Classical spins with pseudo-dipolar and off-diagonal terms on the diamond lattice, with J₁, P₁, Γ₂ and J₃

The infinite diamond lattice has sites (0,0,0), (1,1,1), repeated with periods (2,2,0), (2,0,2) and (0,2,2), with metric R² = x² + y² + z². Each site has a classical unit vector S in three dimensions, and each pair of class 1 has the energy J₁ S·S′ + P₁(n·S)(n·S′), each pair of class 2 has the energy −Γ₂ n_αn_β(S_αS′_β + S_βS′_α) and each pair of class 3 has the energy J₃ S·S′. For the separation (x, y, z) from S to S′, n is the shortest integer vector along it, and α, β are the axes on which n is not zero.

class | R² | example | pairs per site
1 | 3 | (0,0,0) to (1,1,1) | 2
2 | 8 | (0,0,0) to (2,2,0) | 6
3 | 11 | (0,0,0) to (−3,1,1) | 6

Bound the ground-state energy per site, E₀, for (J₁, P₁, Γ₂, J₃) = (6, −2, 1, 1), (1, −2, −1, 1), (−3, 1, −3, −1) and (−2, −2, −1, 1).

Decimal bounds are rounded outwards (lower ones down, upper ones up). Gaps come from the printed bounds.

The Luttinger–Tisza method relaxes |S| = 1 on every site to ⟨|S|²⟩ = 1 on average. The energy is then a quadratic form in Fourier modes, so E₀ ≥ min λ(k), where λ is the lowest eigenvalue of Λ = ½ Σ M e^(ik·r), summed over the separations r from one sublattice to another, with M the matrix of a bond S·MS′. Here k·r = ux + vy + wz, and the sublattices are those of (0,0,0) and (1,1,1). The nonzero upper entries are
Λ(1x,1y) = Λ(2x,2y) = 2Γ₂ sin 2u sin 2v
Λ(1x,1z) = Λ(2x,2z) = 2Γ₂ sin 2u sin 2w
Λ(1x,2x) = Λ(1y,2y) = Λ(1z,2z) = 2J₁(cos u cos v cos w − i sin u sin v sin w) + 2P₁(cos u cos v cos w − i sin u sin v sin w) + 2J₃(cos 3u cos v cos w + i sin 3u sin v sin w + cos u cos 3v cos w + i sin u sin 3v sin w + cos u cos v cos 3w + i sin u sin v sin 3w)
Λ(1x,2y) = Λ(1y,2x) = 2P₁(i cos u cos v sin w − sin u sin v cos w)
Λ(1x,2z) = Λ(1z,2x) = 2P₁(i cos u sin v cos w − sin u cos v sin w)
Λ(1y,1z) = Λ(2y,2z) = 2Γ₂ sin 2v sin 2w
Λ(1y,2z) = Λ(1z,2y) = −2P₁(cos u sin v sin w − i sin u cos v cos w)

Symmetric points of the zone, with some exact eigenvalues, are:
k₁ = (0°, 0°, 0°): −2J₁ − 2P₁ − 6J₃ (×3), 2J₁ + 2P₁ + 6J₃ (×3)
k₂ = (90°, 0°, 0°): −2P₁ (×2), 0 (×2), 2P₁ (×2)
k₃ = (90°, 45°, 0°): −2P₁ (×2), 0 (×2), 2P₁ (×2)
k₄ = (45°, 45°, 45°): J₁ + 2P₁ − 2Γ₂ − 3J₃ (×2), 3J₃ − J₁ − 2P₁ − 2Γ₂ (×2), J₁ − P₁ + 4Γ₂ − 3J₃, P₁ + 4Γ₂ + 3J₃ − J₁

For (6, −2, 1, 1), the largest singular value of M is 6 in class 1, 1 in class 2 and 1 in class 3, so term by term E₀ ≥ −2·6 − 6·1 − 6·1 = −24.
In floating point, λ = −14, −4, −4, −3 at the symmetric points. The least found is −14, at k₁. A grid of N steps along each reciprocal period misses at most B(2π/N)²/8, where B sums bounds on Λ's second derivatives in those phases. With B = 219/8, the grids N = 8, 64, 8192 (refined only where needed, in interval arithmetic) each have the least λ = −14, and so prove E₀ ≥ −16.2, −14.033, −14.0001, in 0.5 s.
Collinear spins with periods (2,2,0), (2,0,2), (0,2,2), pointing along [0,−1,0] at (0,0,0); [0,1,0] at (1,1,1), have energies per site, coupling by coupling, of (−12, 4, 0, −6) and E = −14. So −14.0001 ≤ E₀ ≤ −14. Relative to the size of the upper bound, the gaps were 71% (terms) and 0.00071% (Luttinger–Tisza, all from the grid and rounding).

For (1, −2, −1, 1), the largest singular value of M is 5 in class 1, 1 in class 2 and 1 in class 3, so term by term E₀ ≥ −2·5 − 6·1 − 6·1 = −22.
Here λ = −4, −4, −4, −4 at the symmetric points. The least found is −4.9325, at k = (50.9°, 50.9°, 0°). With B = 24, the grids N = 8, 64, 8192 have the least λ = −4.8284, −4.9323, −4.93246, and so prove E₀ ≥ −6.7, −4.962, −4.9325, in 10 s.
Coplanar spins, optimized in the 8-site cell with periods (2,0,2), (0,4,0), (4,0,−4) (directions not listed), have energies (−0.0001, −3.8283, −1.0001, 0.0001) and E ≤ −4.8284. So −4.9325 ≤ E₀ ≤ −4.8284. The gaps were 356% (terms) and 2.2% (Luttinger–Tisza).

For (−3, 1, −3, −1), the largest singular value of M is 3 in class 1, 3 in class 2 and 1 in class 3, so term by term E₀ ≥ −2·3 − 6·3 − 6·1 = −30.
Here λ = −10, −2, −2, −13 at the symmetric points. The least found is −13.0126, at k = (41.1°, 41.1°, 41.1°). With B = 279/8, the grids N = 8, 64, 8192 have the least λ = −13, −13.0123, −13.01256, and so prove E₀ ≥ −15.7, −13.055, −13.0126, in 3 s.
Collinear spins with periods (2,0,2), (0,2,2), (2,2,−4), pointing along [−1,−1,1] at (0,0,0), (1,1,1); [1,1,−1] at (4,0,0), (5,1,1), have energies (−3, −1, −12, 3) and E = −13. So −13.0126 ≤ E₀ ≤ −13. The gaps were 131% (terms) and 0.097% (Luttinger–Tisza).

For (−2, −2, −1, 1), the largest singular value of M is 8 in class 1, 1 in class 2 and 1 in class 3, so term by term E₀ ≥ −2·8 − 6·1 − 6·1 = −28.
Here λ = −2, −4, −4, −7 at the symmetric points. The least found is −7, at k₄. With B = 219/8, the grids N = 8, 64, 8192 each have the least λ = −7, and so prove E₀ ≥ −9.2, −7.033, −7.0001, in 4 s.
Collinear spins with periods (2,0,2), (0,2,2), (2,2,−4), pointing along [−1,0,0] at (0,0,0), (1,1,1); [1,0,0] at (4,0,0), (5,1,1), have energies (−2, −2, 0, −3) and E = −7. So −7.0001 ≤ E₀ ≤ −7. The gaps were 300% (terms) and 0.0014% (Luttinger–Tisza, all from the grid and rounding).